Rydberg blockade on a king's graph with vacancies (16 atoms), at detuning Δ = 1.5

16 atoms sit on a square grid of spacing 1 (dots are empty):
  1  .  2  3  .  4
  5  .  6  7  8  .
  .  9  .  . 10 11
  .  . 12 13  . 14
 15 16  .  .  .  .
A radius of 1.6 blockades 23 pairs: 1–5, 2–3, 2–6, 2–7, 3–6, 3–7, 3–8, 4–8, 5–9, 6–7, 6–9, 7–8, 7–10, 8–10, 8–11, 9–12, 10–11, 10–13, 10–14, 11–14, 12–13, 12–16, 15–16. No such pair may be doubly excited. In units of half the Rabi frequency, H = −Σ σˣᵢ − Δk on the allowed configurations, where k counts excited atoms and Δ = 1.5. Bound the lowest energy E₀.

Bounds, including those on Hψ/ψ, ⟨k⟩ and the cliques' levels, are rounded outwards (lower ones down, upper ones up). Widths come from the printed bounds.

Keeping the blockade only inside the cliques {1,5}, {2,3,6,7}, {4,8}, {9,12}, {10,11,14}, {13}, {15,16} enlarges the space, which can only lower the energy. Each clique is then a superatom whose drive grows as √size, with lowest level −(1.5 + √(2.25 + 4×4))/2 > −2.887, −(1.5 + √(2.25 + 4×3))/2 > −2.638, −(1.5 + √(2.25 + 4×2))/2 > −2.351 and −(1.5 + √(2.25 + 4×1))/2 = −2, so E₀ ≥ −2.887 − 2.638 − 4×2.351 − 2 = −16.929.

Off-diagonal elements are ≤ 0, so E₀ ≥ min Hψ/ψ for any ψ > 0 (Barta). The N(k) configurations with k excitations leave at most F(k) atoms free to be excited. Take ψ = 1.05ᵏ. Then Hψ/ψ (last column) is lowest for an excited set that leaves the most free:
k | N | such a set | its free atoms | F | −k/1.05 − 1.5k − 1.05F ≥
0 | 1 | {} | {1…16} | 16 | −16.8
1 | 16 | {1} | {2,3,4,6…16} | 14 | −17.16
2 | 97 | {1,4} | {2,3,6,7,9…16} | 12 | −17.51
3 | 288 | {1,4,15} | {2,3,6,7,9…14} | 10 | −17.86
4 | 449 | {1,4,9,13} | {2,3,7,11,14,15,16} | 7 | −17.16
5 | 360 | {1,4,9,11,13} | {2,3,7,15,16} | 5 | −17.52
6 | 131 | {1,4,9,11,13,15} | {2,3,7} | 3 | −17.87
7 | 14 | {1,2,4,9,11,13,15} | {} | 0 | −17.17
So this ψ gives E₀ ≥ −17.87. From above, ψ = 1.3ᵏ weights the rows by N×1.69ᵏ ≈ 1, 27.0, 277, 1390, 3663, 4963, 3052, 551. The unrounded weights give ⟨k⟩ ≥ 4.767, so E₀ ≤ −(1.5 + 2/1.3)⟨k⟩ ≤ −14.48.

Now let ψ be any function of k. Barta gives E₀ ≥ −17.53 if every ratio r(k) = ψ(k+1)/ψ(k) has F(k)r(k) ≤ 17.53 − 1.5k − k/r(k−1). Rounding each down:
  r(0) = 17.53/16 → 1.095
  r(1) = (17.53 − 1.5 − 1/1.095)/14 → 1.079
  r(2) = (17.53 − 3 − 2/1.079)/12 → 1.056
  r(3) = (17.53 − 4.5 − 3/1.056)/10 → 1.018
  r(4) = (17.53 − 6 − 4/1.018)/7 → 1.085
  r(5) = (17.53 − 7.5 − 5/1.085)/5 → 1.084
  r(6) = (17.53 − 9 − 6/1.084)/3 → 0.998
and finally 17.53 − 10.5 − 7/0.998 ≈ 0.016 ≥ 0. This is a tridiagonal eigenproblem with squared off-diagonals (k+1)F(k) = 16, 28, 36, 40, 35, 30, 21. Rayleigh's upper bound replaces F(k) by its mean (k+1)N(k+1)/N(k), giving 16, 2²×97/16 ≈ 24.3, 3²×288/97 ≈ 26.7, 4²×449/288 ≈ 24.9, 5²×360/449 ≈ 20.0, 6²×131/360 ≈ 13.1, 7²×14/131 ≈ 5.24.

Barta's and Rayleigh's bounds, each optimized separately, with parameters counted after symmetry and widths relative to the 4.9597 that driving provably gains below −10.5:
  ψ(k), from the two tridiagonal eigenvalues (7 parameters): [−17.5254, −14.5353], 60%
  a factor per excited atom (16 parameters): [−16.4082, −15.4435], 19%
  × a function of k (22 parameters): [−16.1606, −15.4444], 14%
  × a factor per free atom (33 parameters, 0.3 s): [−15.6152, −15.4580], 3.2%
  × pair factors at distance 2 in the blockade graph (55 parameters, 1 s): [−15.5641, −15.4583], 2.1%
  eigenvector (all 1356 configurations): [−15.4598, −15.4597]

Eigenvectors also give E₀ ≥ −14.1886 at Δ = 1.25 and −16.7981 at 1.75. By concavity in Δ, the ground state's ⟨k⟩ lies between 4(15.4597 − 14.1886) = 5.0844 and 4(16.7981 − 15.4597) = 5.3536.